Two spinless fermions in a double well, in one dimension

Two spinless fermions (ħ = m = 1) move in the continuum on the whole line, in the potential v(x) = −3.5 exp(−(x + 1.25)²) − 3.5 exp(−(x − 1.25)²). They have the Gaussian repulsion w(r) = 4 exp(−r²). E is the lowest level, and E′ the second level.

Bounds, including those on v, orbital energies and Onsager's cost, are rounded outwards (lower ones down, upper ones up). Gaps come from the printed numbers.

Cutting the line at ±12 with Neumann conditions can only lower E, and v ≥ −0.001 outside. With one or two particles out there, their repulsion dropped and the rest bounded as below, the energy is at least −2.524 − 0.001 = −2.525 or −2 × 0.001 = −0.002. So a lower bound for |x| < 12 holds on the whole line, up to −2.525.

Inside the cuts, orbitals 1 to 4 have energies of at least −2.524, −2.310, −0.887, −0.249. Dropping w gives E ≥ −2.524 − 2.310 = −4.834.

Onsager: w is positive definite, so the two particles with countercharges 0.7 and 0.7 at −1.25 and 1.25 have energy ≥ 0, self-terms included. In place of their repulsion, v gains 0.7w(|x + 1.25|) + 0.7w(|x − 1.25|), at a cost of ½(2 + 0.7² + 0.7²)w(0) + 0.49w(2.5) ≤ 5.964. The new levels inside the cuts give E ≥ −0.407 − 0.157 − 5.964 = −6.528, worse than dropping w.

A preliminary trial state gives E ≤ −4.7. Bazley's inequality w ≥ P[P(w + c)⁻¹P]⁻¹P − c holds for any projection P and shift c > 0. If P keeps the orbital products with energy under the cutoff −4.7 + c, all others stay at or above −4.7, and a finite matrix gives the bound. For the orbitals (1,2) alone, ⟨w⟩ ≈ 1.438 − 1.262 ≈ 0.176 would become 1/0.9086 − 1 ≈ 0.101 at c = 1. The cutoff −3.7 keeps one state and gives −4.733. The best trial state's main configurations in the first eight orbitals have these uncertified weights.
orbitals | energy | in that matrix's lowest state | in the best trial state
(1,2) | −2.524 − 2.310 = −4.834 | 1.0000 | 0.9835
(2,3) | −2.310 − 0.887 = −3.197 | left out | 0.0134
(3,4) | −0.887 − 0.249 = −1.136 | left out | 0.0008
(1,4) | −2.524 − 0.249 = −2.773 | left out | 0.0007
all others | – | under 0.0005 | 0.0016

Rayleigh–Ritz with walls at ±12 gives upper bounds, and gaps are relative to w's effect, 0.126.
c | cutoff | Neumann states | lower | upper | gap | time
1 | −3.7 | 1 | −4.733 | −4.657 | 60% | 30 ms
2 | −2.7 | 4 | −4.716 | −4.696 | 16% | 30 ms
3 | −1.7 | 20 | −4.711 | −4.698 | 10% | 30 ms
5 | 0.3 | 62 | −4.7082 | −4.7056 | 2.1% | 40 ms
10 | 5.3 | 291 | −4.707700 | −4.707662 | 0.030% | 0.13 s
30 | 25.3 | 1212 | −4.7076931 | −4.7076904 | 0.0021% | 1.8 s
With fewer states, Neumann cuts at ±2 give −5.406 inside and −4.798 outside, and walls there give −3.762. Neumann cuts at ±3 give −4.736 inside and −2.696 outside, and walls there give −4.681. Altogether −4.7076931 ≤ E ≤ −4.7076904.

The same method encloses the other states.
state | bound without w (inside the cuts) | main orbitals and weight | lower | upper | minus E
second level | −3.411 | (1,3), 82% | −3.0393554 | −3.0393524 | [1.6683350, 1.6683407]
third level | −3.197 | (2,3), 63% | −2.7349195 | −2.7349154 | [1.9727709, 1.9727777]

Other repulsions give:
w | E | E′ − E
0.4 exp(−r²) | [−4.81635, −4.81633] | [1.47010, 1.47014]
exp(−r²) | [−4.79355, −4.79354] | [1.52835, 1.52838]
2 exp(−r²) | [−4.76059, −4.76058] | [1.59676, 1.59679]
6 exp(−r²) | [−4.66593, −4.66588] | [1.69899, 1.69908]